Temple's inequality for a linear rotor in an axial field

(a) A linear rotor has H = L² + V with V = (1/4) cos θ + (1/2) cos²θ, in units of its rotational constant. E₀ is its lowest energy with L_z = 1. Enclose E₀ from the mean and variance of H in simple states, with a proved bound on the next level.
(b) As in (a), with V = (1/2) cos θ + (1/2) cos²θ.
(c) As in (a), with V = 2 cos θ + (1/2) cos²θ.

Bounds are rounded outwards (lower ones down, upper ones up), ρ is rounded down, and energy variances are rounded up. Gaps and percentages come from the rounded numbers as printed.

(a) Writing ψ = f(θ) sin θ e^(iϕ) turns H into −∇² + V on f, where ∇²f = f″ + 3f′ cot θ, with weight sin³θ, and V gains the constant 2. With c = cos θ ∈ [−1, 1] and the constant 2 included, V = c²/2 + c/4 + 2.

Let E₁ be the next level in this sector. Without V, level n is n(n + 3). Since
  V − 63/32 = c²/2 + c/4 + 1/32 = (1/2)(c + 1/4)² ≥ 0
min–max gives E₁ ≥ 4 + 63/32 = 191/32.

If E₁ ≥ ρ, then (H − E₀)(H − ρ) ≥ 0, so a state of mean energy η < ρ and variance σ² gives Temple's bounds η − σ²/(ρ − η) ≤ E₀ ≤ η. Take ρ = 47/8.

For f = 1 − c/10, (H − 2)f = −c³/20 + 19c²/40 − 3c/20. Averaging over the normalized measure, ⟨cⁿ⁺²⟩/⟨cⁿ⟩ = (n + 1)/(n + 5) and odd moments vanish, so ⟨c²⟩ = 1/5, ⟨c⁴⟩ = 3/35 and ⟨c⁶⟩ = 1/21. Then
  ‖f‖² = ⟨c²/100 − c/5 + 1⟩ = 1/500 + 1 = 501/500
  (f, (H − 2)f) = ⟨c⁴/200 − 39c³/400 + 49c²/100 − 3c/20⟩ = 3/7000 + 49/500 = 689/7000
  ‖(H − 2)f‖² = ⟨c⁶/400 − 19c⁵/400 + 77c⁴/320 − 57c³/400 + 9c²/400⟩ = 1/8400 + 33/1600 + 9/2000 = 4241/168000
so η = 2 + (689/7000)/(501/500) = 14717/7014 and σ² = (4241/168000)/(501/500) − (689/7014)² < 0.0156. Thus E₀ ≥ 14717/7014 − 0.0156/(47/8 − 14717/7014) > 2.0941.

So 2.0941 ≤ E₀ ≤ 2.0983, a gap of 0.20% of the height above the bottom of the well (2.13). Numerically (uncertified) E₀ ≈ 2.09590. On the same scale the lower bound misses it by 0.085%, and the upper by 0.11%. With the numerical E₁ ≈ 6.214 for ρ, this state would give about 2.09444 (uncertified).

(b) With c = cos θ ∈ [−1, 1] and the constant 2 included, V = c²/2 + c/2 + 2.

Without V, level n is n(n + 3). Since
  V − 15/8 = c²/2 + c/2 + 1/8 = (1/2)(c + 1/2)² ≥ 0
min–max gives E₁ ≥ 4 + 15/8 = 47/8.

Take ρ = 47/8.

For f = 1 − c/6, (H − 2)f = −c³/12 + 5c²/12 − c/6. Averaging over the normalized measure, ⟨cⁿ⁺²⟩/⟨cⁿ⟩ = (n + 1)/(n + 5) and odd moments vanish, so ⟨c²⟩ = 1/5, ⟨c⁴⟩ = 3/35 and ⟨c⁶⟩ = 1/21. Then
  ‖f‖² = ⟨c²/36 − c/3 + 1⟩ = 1/180 + 1 = 181/180
  (f, (H − 2)f) = ⟨c⁴/72 − 11c³/72 + 4c²/9 − c/6⟩ = 1/840 + 4/45 = 227/2520
  ‖(H − 2)f‖² = ⟨c⁶/144 − 5c⁵/72 + 29c⁴/144 − 5c³/36 + c²/36⟩ = 1/3024 + 29/1680 + 1/180 = 5/216
so η = 2 + (227/2520)/(181/180) = 5295/2534 and σ² = (5/216)/(181/180) − (227/2534)² < 0.015. Thus E₀ ≥ 5295/2534 − 0.015/(47/8 − 5295/2534) > 2.085619.

For f = 1 − c/8 − c²/24, (H − 2)f = −c⁴/48 − c³/12 + c²/48 + 1/12. With ⟨c⁸⟩ = 1/33 as well,
  ‖f‖² = ⟨c⁴/576 + c³/96 − 13c²/192 − c/4 + 1⟩ = 1/6720 − 13/960 + 1 = 221/224
  (f, (H − 2)f) = ⟨c⁶/1152 + 7c⁵/1152 − 13c⁴/1152 − 11c³/128 + 5c²/288 − c/96 + 1/12⟩ = 1/24192 − 13/13440 + 1/288 + 1/12 = 371/4320
  ‖(H − 2)f‖² = ⟨c⁸/2304 + c⁷/288 + 7c⁶/1152 − c⁵/288 − 7c⁴/2304 − c³/72 + c²/288 + 1/144⟩ = 1/76032 + 1/3456 − 1/3840 + 1/1440 + 1/144 = 73/9504
so η = 2 + (371/4320)/(221/224) = 62267/29835 and σ² = (73/9504)/(221/224) − (2597/29835)² < 0.000209. Thus E₀ ≥ 62267/29835 − 0.000209/(47/8 − 62267/29835) > 2.086990.

So 2.086990 ≤ E₀ ≤ 2.087046, a gap of 0.0025% of the height above the bottom of the well (2.21). Numerically (uncertified) E₀ ≈ 2.0870103. On the same scale the lower bounds 2.085619 and 2.086990 miss it by 0.063% and 0.00092%, and the upper bounds 2.089582 and 2.087046 by 0.12% and 0.0016%. With the numerical E₁ ≈ 6.216 for ρ, the last state would give about 2.0869948 (uncertified).

(c) With c = cos θ ∈ [−1, 1] and the constant 2 included, V = c²/2 + 2c + 2.

Without V, level n is n(n + 3). Since
  V − 1/2 = c²/2 + 2c + 3/2 = (c + 1)(c/2 + 3/2) ≥ 0
min–max gives E₁ ≥ 4 + 1/2 = 9/2.

Take ρ = 9/2.

For f = 1 − 7c/15, (H − 2)f = −7c³/30 − 13c²/30 + 2c/15. Averaging over the normalized measure, ⟨cⁿ⁺²⟩/⟨cⁿ⟩ = (n + 1)/(n + 5) and odd moments vanish, so ⟨c²⟩ = 1/5, ⟨c⁴⟩ = 3/35 and ⟨c⁶⟩ = 1/21. Then
  ‖f‖² = ⟨49c²/225 − 14c/15 + 1⟩ = 49/1125 + 1 = 1174/1125
  (f, (H − 2)f) = ⟨49c⁴/450 − 7c³/225 − 223c²/450 + 2c/15⟩ = 7/750 − 223/2250 = −101/1125
  ‖(H − 2)f‖² = ⟨49c⁶/900 + 91c⁵/450 + 113c⁴/900 − 26c³/225 + 4c²/225⟩ = 7/2700 + 113/10500 + 4/1125 = 799/47250
so η = 2 + (−101/1125)/(1174/1125) = 2247/1174 and σ² = (799/47250)/(1174/1125) − (101/1174)² < 0.00881. Thus E₀ ≥ 2247/1174 − 0.00881/(9/2 − 2247/1174) > 1.9105.

So 1.9105 ≤ E₀ ≤ 1.9140, a gap of 0.10% of the height above the bottom of the well (3.41). Numerically (uncertified) E₀ ≈ 1.91315. On the same scale the lower bound misses it by 0.078%, and the upper by 0.025%. With the numerical E₁ ≈ 6.247 for ρ, this state would give about 1.91194 (uncertified).